Exactly solvable pieces for the spin-3/2 Heisenberg model on a 1/7-depleted body-centred cubic lattice, J = (2/3, −1, 1/2, 3/4)

Spins 3/2 sit on an infinite body-centred cubic lattice with 1/7 of its sites removed. Its 3D cell has six sites (A1 to A6), and A3(1,0,0) is A3 shifted by (1,0,0) cells. Each cell's 21 bonds form four symmetry classes:
class 1, J₁ = 2/3: A1–A3(1,0,0), A2–A6(−1,−1,−1), A4–A5 (making dimers)
class 2, J₂ = −1: A1–A2, A1–A4, A2–A5(0,−1,−1), A3–A5(0,0,−1), A3–A6, A4–A6(0,−1,0) (making hexagons)
class 3, J₃ = 1/2: A1–A5(1,0,0), A1–A6, A2–A3, A2–A4(0,0,−1), A3–A4(−1,0,−1), A5–A6 (making chains)
class 4, J₄ = 3/4: A1–A1(1,0,0), A2–A2(1,0,0), A3–A3(1,0,0), A4–A4(1,0,0), A5–A5(1,0,0), A6–A6(1,0,0) (making chains)
H = Σ J Sᵢ·Sⱼ counts each bond once, with ħ = 1. Bound the ground-state energy per site, e.

Decimal bounds are rounded outwards (lower ones down, upper ones up). Gaps and percentages come from the printed numbers.

Let cₖ be the mean of ⟨S·S⟩ over class k. The classes have 1/2, 1, 1 and 1 bonds per site, so e = (1/3)c₁ − c₂ + (1/2)c₃ + (3/4)c₄. An operator inequality on a small piece, averaged over its symmetry copies, constrains c₁, c₂, c₃ and c₄ in any state. Minimizing e under such constraints gives a lower bound. A piece's sites are numbered as listed, and a sum of spins shares its letter with its quantum number.

Single bonds allow −15/4 ≤ c₁, c₂, c₃, c₄ ≤ 9/4, so e ≥ −131/16, with the optimum c = (−15/4, 9/4, −15/4, −15/4).

Stars.
(a) On the four-arm star {A1, A6, A1(1,0,0), A1(−1,0,0), A5(1,0,0)}, K = S₂+S₃+S₄+S₅ and T = S₁+K give S₁·K = (1/2)T(T+1) − (1/2)K(K+1) − 15/8, with minimum −21/2 at (K, T) = (6, 9/2) (next −9 at (5, 7/2), then −15/2 at (4, 5/2)). Its bonds 1–2, 1–5 (class 3) and 1–3, 1–4 (class 4) give 2c₃ + 2c₄ ≥ −21/2, which the last optimum's −15 violates.
(b) The four-arm star {A1, A6, A1(1,0,0), A1(−1,0,0), A3(1,0,0)} has the levels of (a). Its bonds 1–5 (class 1), 1–2 (class 3) and 1–3, 1–4 (class 4) give c₁ + c₃ + 2c₄ ≥ −21/2, which the last optimum's −15 violates.
(c) On the five-arm star {A1, A6, A1(1,0,0), A1(−1,0,0), A3(1,0,0), A5(1,0,0)}, K = S₂+…+S₆ and T = S₁+K give S₁·K = (1/2)T(T+1) − (1/2)K(K+1) − 15/8, with minimum −51/4 at (K, T) = (15/2, 6) (next −45/4 at (13/2, 5), then −39/4 at (11/2, 4)). Its bonds 1–5 (class 1), 1–2, 1–6 (class 3) and 1–3, 1–4 (class 4) give c₁ + 2c₃ + 2c₄ ≥ −51/4, which the last optimum's −75/4 violates.
By c₂ ≤ 9/4, (a), (b) and (c), e = (−c₂) + (1/24)(2c₃ + 2c₄) + (1/4)(c₁ + c₃ + 2c₄) + (1/12)(c₁ + 2c₃ + 2c₄) ≥ −9/4 − 7/16 − 21/8 − 17/16 = −51/8, now at c = (−9/4, 9/4, −9/4, −3).

Complete multipartite pieces.
(d) On the square {A1, A3, A1(−1,0,0), A3(1,0,0)} (opposite corners first), K = S₁+S₂, L = S₃+S₄ and T = K+L give K·L = (1/2)T(T+1) − (1/2)L(L+1) − (1/2)K(K+1), with minimum −12 at (K, L, T) = (3, 3, 0) (next −11 at (3, 3, 1)). Its bonds 1–4, 2–3 (class 1) and 1–3, 2–4 (class 4) give 2c₁ + 2c₄ ≥ −12, which the last optimum's −21/2 satisfies.
They gain nothing, as c = (−9/4, 9/4, −9/4, −3) still satisfies all 14 inequalities kept for these pieces. The others aren't listed here.

Trial states give upper bounds.
Put A3 and A6 down and A1, A2, A4 and A5 up, reversing with each step along the first, second or third axis. Then 0 of 3, 0 of 6, 6 of 6 and 6 of 6 bonds are antiparallel, so c = (9/4, 9/4, −9/4, −9/4) and e ≤ −69/16 = −4.3125.
On each antiparallel bond, with i up and j down, now apply exp(−2iθ SˣᵢSʸⱼ), and write s = sin θ, u = cos θ. These gates commute, and a partner of spin S shortens a site's mean spin by u^(2S). Summing 2S over a site's partners gives m = 12. With g = uᵐ⁻¹, a gated bond's ⟨S·S⟩ is multiplied by gᵢgⱼ + s(gᵢ + gⱼ), and any other's by u^(2S) for each partner that its ends don't share:
  c₁ = (9/4)u²⁴
  c₂ = (9/4)u²⁴
  c₃ = −(9/4)u²² − (9/2)su¹¹
  c₄ = −(9/4)u²² − (9/2)su¹¹
At s = 0.06, c ≈ (2.1547, 2.1547, −2.4272, −2.4272) and e ≤ −4.4704.

Each row keeps the pieces above it, except in the last column. Gaps run from the exact fractions above to the −4.4704 of the gated state, relative to its magnitude.
pieces added | inequalities kept for these pieces (the strongest for each left side) | e ≥ | gap | e ≥ from these and single bonds
single bonds | 8 | −8.1875 | 83% | −8.1875
stars | 36 | −6.3750 | 43% | −6.3750
complete multipartite pieces | 14 | −6.3750 | 43% | −6.9375
The last column also rests on:
  4c₃ + 2c₄ ≥ −33/2, from equal weights on the complete bipartite graph of 2 + 3 sites {A1, A5, A6, A1(−1,0,0), A5(1,0,0)}
  for complete multipartite pieces, e = (−c₂) + (1/6)c₄ + (1/6)(2c₁ + 2c₄) + (1/8)(4c₃ + 2c₄) ≥ −9/4 − 5/8 − 2 − 33/16 = −111/16
Of the inequalities kept in all rows together, 45 aren't printed above, as no bound in the table needs them.

So −6.3750 ≤ e ≤ −4.4704. The gated state leaves slack 0.0953 in c₂ ≤ 9/4, 0.7912 in (a), 5.3731 in (b) and 5.1959 in (c). Multiplied by 1, 1/24, 1/4 and 1/12, that is 5%, 2%, 71% and 23% of the gap of 1.9046 (101% in all, owing to rounding). With e ≤ −4.4704, single bonds and the lettered inequalities force c₂ ≥ 0.345; c₄ ≤ 1.207.

Varying J₃ alone also uses:
  2c₄ ≥ −6, from equal weights on the two-arm star {A1, A1(1,0,0), A1(−1,0,0)}
  c₁ + 2c₃ ≥ −33/4, from equal weights on the three-arm star {A1, A6, A3(1,0,0), A5(1,0,0)}
  c₁ + 2c₄ ≥ −33/4, from equal weights on the three-arm star {A1, A1(1,0,0), A1(−1,0,0), A3(1,0,0)}
  2c₃ + c₄ ≥ −33/4, from equal weights on the three-arm star {A1, A6, A1(1,0,0), A5(1,0,0)}
The bound is then a broken line:
J₃ | optimal c | e ≥
0 to 3/4 | (−9/4, 9/4, −9/4, −3) | −21/4 − (9/4)J₃
3/4 to 2 | (−9/4, 9/4, −3, −9/4) | −75/16 − 3J₃